Density-matrix conditions for an eight-site piece of the triangular lattice in the Hubbard model

The sites, with one orbital each, lie on a triangular grid:

 1   2   3
   4       5   6
     7   8

The nine nearest-neighbour bonds are 1–2–3, 5–6, 7–8, 1–4, 2–4, 3–5, 4–7 and 5–8. The Hamiltonian is H = −t Σ hᵢⱼ + Σ εᵢnᵢ + U Σ nᵢ↑nᵢ↓, where hᵢⱼ = Σσ (c†ᵢσ cⱼσ + h.c.) hops along a bond. Here t = 1 and U = 6, so energies are in units of t. The site energy εᵢ is 1 on site 2, and 0 elsewhere.

We bound E₀, the lowest energy of this finite lattice model with eight electrons and any spin, by minimizing ⟨H⟩ under conditions that every two-electron density matrix obeys. The dual solutions are verified in interval arithmetic.

Bounds are rounded outwards (lower ones down, upper ones up, after a tiny safety margin that can shift even round values). Gaps, gains and their percentages come from the printed numbers.

The one-electron levels are −2.251, −1.599, −0.954, −0.105, 0.518, 1.392, 1.641 and 2.358, so eight free electrons close a shell below a gap of 0.623. The best determinant found, with Sᶻ = 1, gives E₀ ≤ −1.649 and a Lanczos vector of spin 0 over 4900 determinants gives E₀ ≤ −2.437, a correlation energy of 0.788.

Averaged over spin rotations, the one- and two-electron density matrices have 1108 distinct entries, which fix ⟨H⟩ and are tied by ⟨Σnᵢ⟩ = 8 and ⟨c†c(Σnᵢ − 8)⟩ = 0. Condition D asks for ⟨A†A⟩ ≥ 0 for every combination A of products cc, which gives blocks of 36 singlet and 28 triplet pairs. Alone, it lets all 28 electron pairs take the ground state of two electrons with the one-body terms divided by 7. That energy is at least −0.5801 for a singlet and −0.5500 for a triplet, so E₀ ≥ 28×(−0.5801) = −16.2428. This puts 6.32 electrons in one orbital.

Q does the same for c†c†, and G for c†c less a constant, with 64 charge and 64 spin operators. T1 and T2 ask for ⟨A†A + AA†⟩ ≥ 0 with A made of ccc or of c†cc, in which three-electron terms cancel. Here their terms lie on at most two sites or on one of the 11 connected triples.

conditions | largest block | seconds | E₀ ≥ | gap/correlation energy
DQ | 36 | 0.8 | −4.859 | 307%
DG | 64 | 1.3 | −3.149 | 90%
DQG | 64 | 1.5 | −3.027 | 75%
DQG + T1 | 78 | 2.0 | −2.825 | 49%
DQG + T2 terms within a bond | 64 | 1.5 | −3.003 | 72%
DQG + T2 terms on any two sites | 176 | 2.7 | −2.746 | 39%
DQG + T1 + T2 | 242 | 5.6 | −2.656 | 28%

The optima found violate the missing conditions by these lowest eigenvalues, for A with a unit vector of coefficients over distinct products of spin orbitals.

optimum | Q (singlet, triplet) | G (charge, spin) | T1 (spin ½, 3/2) | T2 (spin ½, 3/2)
D | −2.8, −2.8 | −8.4, −19 | −2.3, −1.6 | −10, −9.8
DQ | imposed | −0.65, −0.61 | −0.15, −0.10 | −0.66, −0.61
DG | −0.074, −0.029 | imposed | −0.068, −0.034 | −0.098, −0.066
DQG | imposed | imposed | −0.043, −0.045 | −0.071, −0.064
DQG + T1 | imposed | imposed | imposed | −0.045, −0.049

A most violated T2 operator at the DQG optimum has 10%, 75% and 15% of its weight on one, two and three sites. Of the 0.371 that T1 and T2 gain together, T1 alone brings 54% and T2 within bonds 6%. Taking one block out of DQG lowers its unrounded bound by 0.321 for G's spin block, 0.139 for G's charge block, 0.113 for D's singlets and 0.106 for Q's singlets, and by under 0.001 for Q's triplets or D's triplets. Some of the uncertified optimal moments compare with the trial state's as follows.

moment | DQ | DQG | all five | trial state
⟨n₁⟩ | 0.993 | 0.999 | 1.004 | 0.994
⟨n₂⟩ | 0.948 | 0.933 | 0.941 | 0.974
⟨n₃⟩ | 1.028 | 1.024 | 1.028 | 1.038
⟨n₄⟩ | 0.987 | 0.997 | 0.999 | 0.984
⟨n₅⟩ | 1.013 | 1.013 | 1.007 | 1.006
⟨n₁↑n₁↓⟩ | 0.035 | 0.048 | 0.053 | 0.045
⟨n₂↑n₂↓⟩ | 0.029 | 0.041 | 0.051 | 0.056
⟨n₃↑n₃↓⟩ | 0.057 | 0.072 | 0.080 | 0.086
⟨n₄↑n₄↓⟩ | 0.042 | 0.065 | 0.074 | 0.066
⟨n₅↑n₅↓⟩ | 0.058 | 0.081 | 0.084 | 0.078
⟨h₁₂⟩ | 0.641 | 0.686 | 0.604 | 0.268
⟨h₁₄⟩ | 0.984 | 0.699 | 0.687 | 0.946
⟨h₂₃⟩ | 1.174 | 0.877 | 0.919 | 1.082
⟨h₂₄⟩ | 0.577 | 0.572 | 0.537 | 0.428
⟨h₃₅⟩ | 0.674 | 0.741 | 0.710 | 0.526
⟨S₁·S₂⟩ | −0.369 | −0.288 | −0.207 | 0.029
⟨S₁·S₄⟩ | −0.811 | −0.304 | −0.280 | −0.511
⟨S₂·S₃⟩ | −0.987 | −0.378 | −0.413 | −0.566
⟨S₂·S₄⟩ | −0.246 | −0.132 | −0.128 | −0.083
natural occupation 3 | 1.773 | 1.615 | 1.589 | 1.581
natural occupation 4 | 1.485 | 1.165 | 1.158 | 1.317
natural occupation 5 | 0.509 | 0.769 | 0.782 | 0.653
natural occupation 6 | 0.227 | 0.418 | 0.446 | 0.436

As U varies, the first three rungs give these lower bounds.

U | best determinant | trial spin | E₀ ≤ | DQ | DG | DQG | last gap/correlation energy
−4 | −19.767 | 0 | −20.597 | −111.001 | −20.899 | −20.824 | 27%
1 | −7.697 | 0 | −7.826 | −8.147 | −7.873 | −7.856 | 23%
2 | −5.668 | 0 | −6.148 | −7.057 | −6.371 | −6.293 | 30%
4 | −2.895 | 0 | −3.768 | −5.717 | −4.376 | −4.251 | 55%
8 | −0.995 | 0 | −1.664 | −4.237 | −2.348 | −2.242 | 86%
16 | 0.001 | 0 | −0.382 | −2.767 | −0.851 | −0.799 | 109%